A ladder of bounds on the lowest ¹A₁, ³B₂ and ¹B₂ levels of BeHe₂⁶⁺ (isosceles triangle with apex angle 120°, R = 1 bohr)

Two electrons move in the continuum around fixed nuclei: He(1) and He(2) are each a distance R from Be, at an angle of 120°, where R = 1. In atomic units Ĥ = h₁ + h₂ + 1/r₁₂, with h = −∇²/2 − 2/r_He(1) − 4/r_Be − 2/r_He(2). Energies omit the nuclear repulsion, 2·8/1 + 4/1.732 ≈ 18.309. The point group is C2v, with He(1) at (0, 0.87, −0.25), Be at (0, 0, 0.25) and He(2) at (0, −0.87, −0.25). In each of the sectors ¹A₁ (totally symmetric), ³B₂ (transforming like y) and ¹B₂, the levels are E₀ ≤ E₁ ≤ …, with each multiplet counted once. Enclose E₀.

Bounds are rounded outwards (lower ones and ρ down, upper ones up). Percentage gaps come from the printed numbers.

The simplest bound unites the centres. With the hydrogen-like g_A = −∇²/2 − 8/r_A, h = (1/4)g_He(1) + (1/2)g_Be + (1/4)g_He(2), so dropping the repulsion and filling each g's shells gives at least −64 for singlets (1s²) and −40 for triplets (1s 2s). The states of h below −1.48 are counted by the eigenvalues above 1 of its Birman–Schwinger kernel. Expanding that in 1950 Sturmians, with a bound on the rest, shows that eigenvalue number 31 is at most 0.974, so there are only 30: 13×a₁ + 7×b₂ + 7×b₁ + 3×a₂. Gaussian orbitals |i⟩ approximate those, and 2×b₂ + 5×a₁ + a₂ + 2×b₁ more allow for correlation. Bounds on their residuals prove h ≥ Σ eᵢ|i⟩⟨i| − 1.48(1 − P), where P projects on all 40. These are the main ones used below, with their radius about the centre of charge, their mean inverse distance from each kind of centre (which shows where they sit) and their e:

orbital | √⟨r²⟩ | ⟨1/r_He(1)⟩ | ⟨1/r_Be⟩ | e
1a₁ | 0.489 | 1.03 | 3.96 | −12.053
1b₂ | 0.991 | 1.51 | 1.16 | −6.841
2a₁ | 1.00 | 1.41 | 1.39 | −6.509
3a₁ | 1.2 | 0.83 | 1.21 | −4.791
4a₁ | 1.4 | 0.88 | 0.85 | −3.776
2b₂ | 1.4 | 0.88 | 0.94 | −3.675
3b₂ | 2.0 | 0.67 | 0.67 | −3.075
4b₂ | 2.2 | 0.64 | 0.58 | −2.219

¹A₁ has 18·19/2 (a₁⊗a₁) + 9·10/2 (b₂⊗b₂) + 9·10/2 (b₁⊗b₁) + 4·5/2 (a₂⊗a₂) = 271 configurations. ³B₂ has 18·9 (a₁⊗b₂) + 9·4 (b₁⊗a₂) = 198 configurations. ¹B₂ has 18·9 (a₁⊗b₂) + 9·4 (b₁⊗a₂) = 198 configurations. Without repulsion a configuration has its bare energy, the sum of its e. A state with an electron outside P is only known to lie above −12.053 − 1.48 = −13.533, a ceiling on every bound from these orbitals. Bazley's projection restores part of the repulsion: by Cauchy–Schwarz, 1/r₁₂ is at least the operator that is (Q r₁₂ Q)⁻¹ on a set Q of configurations and 0 elsewhere, so that replacement lowers every level.

Alone in Q, a configuration is lifted by 1/⟨r₁₂⟩, which is less than its true ⟨1/r₁₂⟩, while the others stay at their bare energies. The lowest few are:

sector | configuration | bare | ⟨r₁₂⟩ | bare + 1/⟨r₁₂⟩ | ⟨1/r₁₂⟩
¹A₁ | (1a₁)² | −12.053 − 12.053 = −24.106 | 0.5547 | −22.30 | 2.47
¹A₁ | 1a₁ 2a₁ | −12.053 − 6.509 = −18.562 | 1.045 | −17.61 | 1.33
¹A₁ | 1a₁ 3a₁ | −12.053 − 4.791 = −16.844 | 1.123 | −15.95 | 1.21
¹A₁ | 1a₁ 4a₁ | −12.053 − 3.776 = −15.829 | 1.436 | −15.13 | 0.848
³B₂ | 1a₁ 1b₂ | −12.053 − 6.841 = −18.894 | 1.104 | −17.99 | 1.04
³B₂ | 1a₁ 2b₂ | −12.053 − 3.675 = −15.728 | 1.375 | −15.00 | 0.871
³B₂ | 1a₁ 3b₂ | −12.053 − 3.075 = −15.128 | 1.944 | −14.61 | 0.627
³B₂ | 1a₁ 4b₂ | −12.053 − 2.219 = −14.272 | 2.143 | −13.81 | 0.562
¹B₂ | 1a₁ 1b₂ | −12.053 − 6.841 = −18.894 | 0.9999 | −17.89 | 1.25
¹B₂ | 1a₁ 2b₂ | −12.053 − 3.675 = −15.728 | 1.352 | −14.99 | 0.956
¹B₂ | 1a₁ 3b₂ | −12.053 − 3.075 = −15.128 | 1.931 | −14.61 | 0.684
¹B₂ | 1a₁ 4b₂ | −12.053 − 2.219 = −14.272 | 2.139 | −13.80 | 0.581

With Q made of all configurations of the lowest orbitals (29 s in all), each sector's first two levels are bounded as follows:

orbitals | size of Q in ¹A₁ | E₀ ≥ | E₁ ≥ | size of Q in ³B₂ | E₀ ≥ | E₁ ≥ | size of Q in ¹B₂ | E₀ ≥ | E₁ ≥
1 | 1 | −22.304 | −18.562 | 0 | −18.894 | −15.728 | 0 | −18.894 | −15.728
2 | 2 | −22.297 | −18.562 | 1 | −17.989 | −15.728 | 1 | −17.894 | −15.728
3 | 4 | −22.234 | −17.532 | 2 | −17.980 | −15.728 | 2 | −17.885 | −15.728
4 | 5 | −22.229 | −17.531 | 2 | −17.980 | −15.728 | 2 | −17.885 | −15.728
6 | 12 | −22.198 | −17.526 | 4 | −17.973 | −15.728 | 4 | −17.880 | −15.728
9 | 20 | −22.189 | −17.500 | 11 | −17.962 | −15.128 | 11 | −17.864 | −15.128
13 | 34 | −22.177 | −17.481 | 21 | −17.942 | −14.988 | 21 | −17.835 | −14.965
30 | 153 | −22.156 | −17.465 | 112 | −17.931 | −14.960 | 112 | −17.820 | −14.933
35 | 203 | −22.129 | −17.451 | 163 | −17.910 | −14.928 | 163 | −17.778 | −14.892
40 | 271 | −21.987 | −17.359 | 198 | −17.901 | −14.925 | 198 | −17.771 | −14.890

For a normalized ψ of K symmetrized correlated Gaussians, λ = ⟨Ĥ⟩ is an upper bound and r = (Ĥ − λ)ψ is the residual. If λ < ρ ≤ E₁, then (Ĥ − E₀)(Ĥ − ρ) ≥ 0, which gives Temple's E₀ ≥ λ − ‖r‖²/(ρ − λ). Even with half its kinetic energy, h is certified to stay above −22. So with T the electrons' kinetic energy and any s > 0, Ĥ + c ≥ (T + s)/2 for c = 44 + s/2. Dividing the product by Ĥ + c discounts the residual's short wavelengths, and gives the weighted bound E₀ ≥ λ − μ(ρ + c)/(ρ − λ) for a certified μ ≥ 2⟨r|(T + s)⁻¹|r⟩. Both norms are rounded up far enough to cover the rounding of λ.

¹A₁ has ρ = −17.359, s = 10 and c = 49:

K | λ | ‖r‖² | μ | Temple's bound | weighted bound | seconds
4 | −21.666 | 75.0 | 0.224 | −39.1 | −23.312 | 0.3
8 | −21.761 | 43.0 | 0.0593 | −31.53 | −22.188 | 0.7
16 | −21.7848 | 19.1 | 0.00987 | −26.11 | −21.8554 | 1.2
32 | −21.7885 | 8.08 | 0.00145 | −23.62 | −21.7989 | 2.9
64 | −21.789020 | 3.01 | 0.000119 | −22.469 | −21.789870 | 6.6
128 | −21.7890579 | 1.28 | 1.13×10⁻⁵ | −22.078 | −21.7891387 | 20
256 | −21.7890612 | 0.918 | 1.95×10⁻⁶ | −21.997 | −21.7890752 | 82

In the last row ρ − λ = 4.4300612, so the weighted bound subtracts 1.95×10⁻⁶·31.641/4.4300612 ≤ 0.0000140.

³B₂ has ρ = −14.925, s = 10 and c = 49:

K | λ | ‖r‖² | μ | Temple's bound | weighted bound | seconds
4 | −17.707 | 55.7 | 0.265 | −37.8 | −20.953 | 0.2
8 | −17.832 | 34.6 | 0.0824 | −29.8 | −18.798 | 0.5
16 | −17.865 | 18.1 | 0.0172 | −24.03 | −18.065 | 1.2
32 | −17.8727 | 7.36 | 0.00250 | −20.37 | −17.9016 | 2.7
64 | −17.87366 | 3.98 | 0.000261 | −19.23 | −17.87668 | 7.6
128 | −17.873759 | 1.42 | 3.00×10⁻⁵ | −18.356 | −17.874106 | 24
256 | −17.8737688 | 0.700 | 6.47×10⁻⁶ | −18.112 | −17.8738436 | 85

In the last row ρ − λ = 2.9487688, so the weighted bound subtracts 6.47×10⁻⁶·34.075/2.9487688 ≤ 0.0000748.

¹B₂ has ρ = −14.89, s = 10 and c = 49:

K | λ | ‖r‖² | μ | Temple's bound | weighted bound | seconds
4 | −17.563 | 57.5 | 0.255 | −39.1 | −20.818 | 0.2
8 | −17.671 | 37.2 | 0.0807 | −31.1 | −18.661 | 0.6
16 | −17.703 | 21.0 | 0.0202 | −25.17 | −17.948 | 1.3
32 | −17.7121 | 9.70 | 0.00284 | −21.15 | −17.7465 | 3.0
64 | −17.71321 | 3.08 | 0.000283 | −18.81 | −17.71663 | 7.4
128 | −17.713319 | 1.45 | 3.39×10⁻⁵ | −18.227 | −17.713729 | 22
256 | −17.7133309 | 0.837 | 4.89×10⁻⁶ | −18.010 | −17.7133900 | 87

In the last row ρ − λ = 2.8233309, so the weighted bound subtracts 4.89×10⁻⁶·34.11/2.8233309 ≤ 0.0000591.

Here are the lower bounds together. In brackets is each one's gap to the best upper bound, relative to the ionization energy (the ion's ground energy, from a separate trial function, less this level's upper bound: −12.048 + 21.789 = 9.741 for ¹A₁, −12.048 + 17.873 = 5.825 for ³B₂, −12.048 + 17.713 = 5.665 for ¹B₂).

method | ¹A₁ | ³B₂ | ¹B₂
united centres | −64 (433%) | −40 (380%) | −64 (817%)
bare | −24.106 (24%) | −18.894 (18%) | −18.894 (21%)
Bazley, one configuration | −22.304 (5.3%) | −17.989 (2.0%) | −17.894 (3.2%)
Bazley, 40 orbitals | −21.987 (2.0%) | −17.901 (0.47%) | −17.771 (1.0%)
Temple | −21.997 (2.1%) | −18.112 (4.1%) | −18.010 (5.2%)
weighted | −21.7890752 (0.00014%) | −17.8738436 (0.0013%) | −17.7133900 (0.0010%)
E₀ ∈ | [−21.7890752, −21.7890612] | [−17.8738436, −17.8737688] | [−17.7133900, −17.7133309]

³B₂ − ¹A₁ is in [3.9152176, 3.9153064], and the first row whose bound on ³B₂ proves that order is "bare". ¹B₂ − ¹A₁ is in [4.0756712, 4.0757443], and the first row whose bound on ¹B₂ proves that order is "bare". Adding at least 18.309 for the centres puts ¹A₁ above −3.481, at least 10.116 above separated ground-state Be²⁺ + He²⁺ + He²⁺ (at most −(4 − 5/16)² ≤ −13.597, by a screened 1s² trial function). Adding at least 18.309 for the centres puts ³B₂ above 0.435, at least 10.435 above separated ground-state Be³⁺ + He⁺ + He²⁺ (−8 − 2 = −10). The lowest triplet is ³B₂, as the same methods give ³A₁ ≥ −17.584, ³B₁ ≥ −16.203 and ³A₂ ≥ −14.697. The last trial functions have these means, which are not bounds (Σ runs over the electrons, and equivalent centres are averaged):

state | kinetic energy | r₁₂ | 1/r₁₂ | Σ1/r_He(1) | Σ1/r_Be
¹A₁ | 13.445 | 0.631 | 2.148 | 2.089 | 7.257
³B₂ | 11.272 | 1.16 | 0.988 | 2.535 | 4.998
¹B₂ | 11.519 | 1.09 | 1.110 | 2.526 | 5.060